Local-energy lower bounds in the ¹Pᵉ sector of charges −1, −1, +5 with masses 1, 1, 0.5

Particles 1, 2 and 3 have charges −1, −1, +5 and masses 1, 1, 0.5, and move in continuous space. The first two are identical, with spin ½. With ħ = 1,
H = p₁²/2 + p₂²/2 + p₃² − 5/r₁ − 5/r₂ + 1/r₁₂,
where r₁ and r₂ are measured from particle 3 and p₃ = −p₁ − p₂.
The ¹Pᵉ sector has L = 1, even parity and symmetry in the positions of 1 and 2. It has no s orbitals, so its continuum starts at E∞ = −1.04166666…, the 2p energy of the pair (1, 3), whose reduced mass is 1/3. Bound the bottom E₁ of its spectrum from below without knowing any higher level, with gaps relative to the binding energy B = E∞ − E₁.

Bounds and the final range are rounded outwards (lower ends down, upper ends up). Gaps come from the printed numbers.

Barta's inequality. Every function of the sector with L_z = 1 is A times a function of r₁, r₂, r₁₂, with wⱼ = xⱼ + iyⱼ and A = w₁z₂ − z₁w₂. Exchange symmetry forces a node on r₁ = r₂. Take φ = N exp(−S) with N = A(r₂² − r₁²), which needn't be normalizable. Writing ψ = φf gives ⟨H⟩ = ∫ |φ|² Σᵢ|∇ᵢf|²/(2mᵢ) + ⟨Hφ/φ⟩, so E₁ is at least the infimum of the local energy Hφ/φ = V + Σᵢ(ΔᵢS − |∇ᵢS|² + 2∇ᵢS·∇ᵢN/N)/(2mᵢ), as the kinetic energy annihilates N. The poles of the potential V cancel if S's slope in each distance is exactly that pair's reduced mass times its attraction, divided by 1 plus the order of N's zero where that pair meets, here (1/3) × 5/2 and −0.5 × 1/3. That gives S₀ = (5/6)r₁ + (5/6)r₂ − (1/6)r₁₂ and, with θᵢ the angle at particle i,
Hφ/φ = −19/9 + (5/36) cos θ₁ + (5/36) cos θ₂ − (25/18) cos θ₃ + (5 + (10/3) cos θ₃)/(r₁ + r₂),
whose last term is positive and vanishes far out. The rest is least on a straight line, since a stationary triangle would need all three cosines' coefficients to share a strict sign. With particle 1, 2 or 3 in the middle it is −3.5, −3.5 or −4/9, so E₁ ≥ −3.5. Dropping the repulsion and p₃² gives −325/72, which is worse. From above, 142 Hylleraas terms give E₁ ≤ −1.433182, which sets the scale B ≈ 0.3915.

Cubic corrections. Take S = S₀ + P/(ℓ² + r₁² + r₂²) with ℓ = 10, where the cubic P leaves those slopes unchanged wherever two particles meet. Hφ/φ is concave in P, so the best P solves a convex problem. Its terms were dropped one at a time, always the one least missed on a sample of triangles. The table admits them in the reverse order, and gives the best bound so far:
term added | E₁ ≥ | gap/B
(r₁³ + r₂³) | −2.191 | 1.9
(r₁ + r₂)(r₁r₂ − r₁₂²) | −1.921 | 1.2
r₁₂² | −1.781 | 0.89
r₁₂³ | −1.728 | 0.75
[r₁r₂(r₁ + r₂ − r₁₂) + r₁₂(r₁² + r₂²)/2] | −1.636 | 0.52
(r₁² + r₂²) | −1.618 | 0.47
With all the terms, ℓ = 2 gives −1.792, ℓ = 5 gives −1.684, ℓ = 30 gives −1.812 and ℓ = 60 gives −2.

Certificates. Clearing denominators turns Hφ/φ − E into a polynomial of degree 12, and its Bernstein coefficients are checked to be nonnegative on boxes of size and shape that cover all triangles, however large. With P's coefficients rounded, which can cost a little,
P = −0.63(r₁³ + r₂³) proves E₁ ≥ −2.191;
P = −0.44(r₁³ + r₂³) − 0.25(r₁ + r₂)(r₁r₂ − r₁₂²) proves E₁ ≥ −1.943;
P = 1.94r₁₂² − 0.547(r₁³ + r₂³) − 0.207r₁₂³ − 0.394(r₁ + r₂)(r₁r₂ − r₁₂²) + 0.309[r₁r₂(r₁ + r₂ − r₁₂) + r₁₂(r₁² + r₂²)/2] proves E₁ ≥ −1.637. On a few triangles, the local energy of S₀ compares as follows with that for the last P, whose three parts use the unrounded slopes:
r₁, r₂, r₁₂ | Hφ/φ for S₀ | S's three slopes | V | terms linear in S | quadratic term | Hφ/φ
3, 6, 6 | −1.65 | 0.745, 0.527, 0.143 | −2.33 | 2.31 | −1.56 | −1.58
3, 6, 9 | −0.26 | 0.806, 0.586, 0.177 | −2.39 | 1.95 | −0.82 | −1.26
3, 15, 12 | −3.04 | 0.784, 0.199, 0.281 | −1.92 | 1.97 | −1.21 | −1.16
6, 9, 12 | −1.27 | 0.645, 0.399, 0.296 | −1.306 | 0.769 | −1.057 | −1.594
6, 30, 30 | −1.95 | 0.843, 0.147, 0.314 | −0.97 | 0.93 | −1.29 | −1.33
18, 24, 30 | −1.80 | 0.517, 0.249, 0.389 | −0.4528 | 0.1681 | −0.8438 | −1.1285

What holds the cubic bound down at ℓ = 10. The dual optimum (uncertified) is a distribution over the triangles where Hφ/φ is least, here with r₁ ≤ r₂. Each row merges nearby triangles and shows the heaviest:
weight | r₁, r₂, r₁₂
39% | 6.5, 6.5, 10.9
36% | 2.64, 3.37, 0.73 (flat)
14% | infinitely large, as ≈ 0 : 1.00 : 1.00 (flat)
6% | ≈ 0, 6.66, 6.66 (flat)
5% | 7.3, 18.2, 24.4
< 1% | all others

Higher degrees. Take S = S₀ + P/(ℓ² + r₁² + r₂²)ⁿ, with P of degree 2n + 1 and ℓ from a coarse scan:
n | coefficients | ℓ | E₁ ≥ | gap/B | seconds
1 | 6 | 10 | −1.618 | 0.47 | 0.4
2 | 23 | 20 | −1.4396 | 0.016 | 3
3 | 55 | 10 | −1.434023 | 0.0021 | 10
4 | 106 | 8 | −1.433289 | 2.7e-4 | 60
So −1.433289 ≤ E₁ ≤ −1.433182. The binding energy lies between 0.391515 and 0.391623.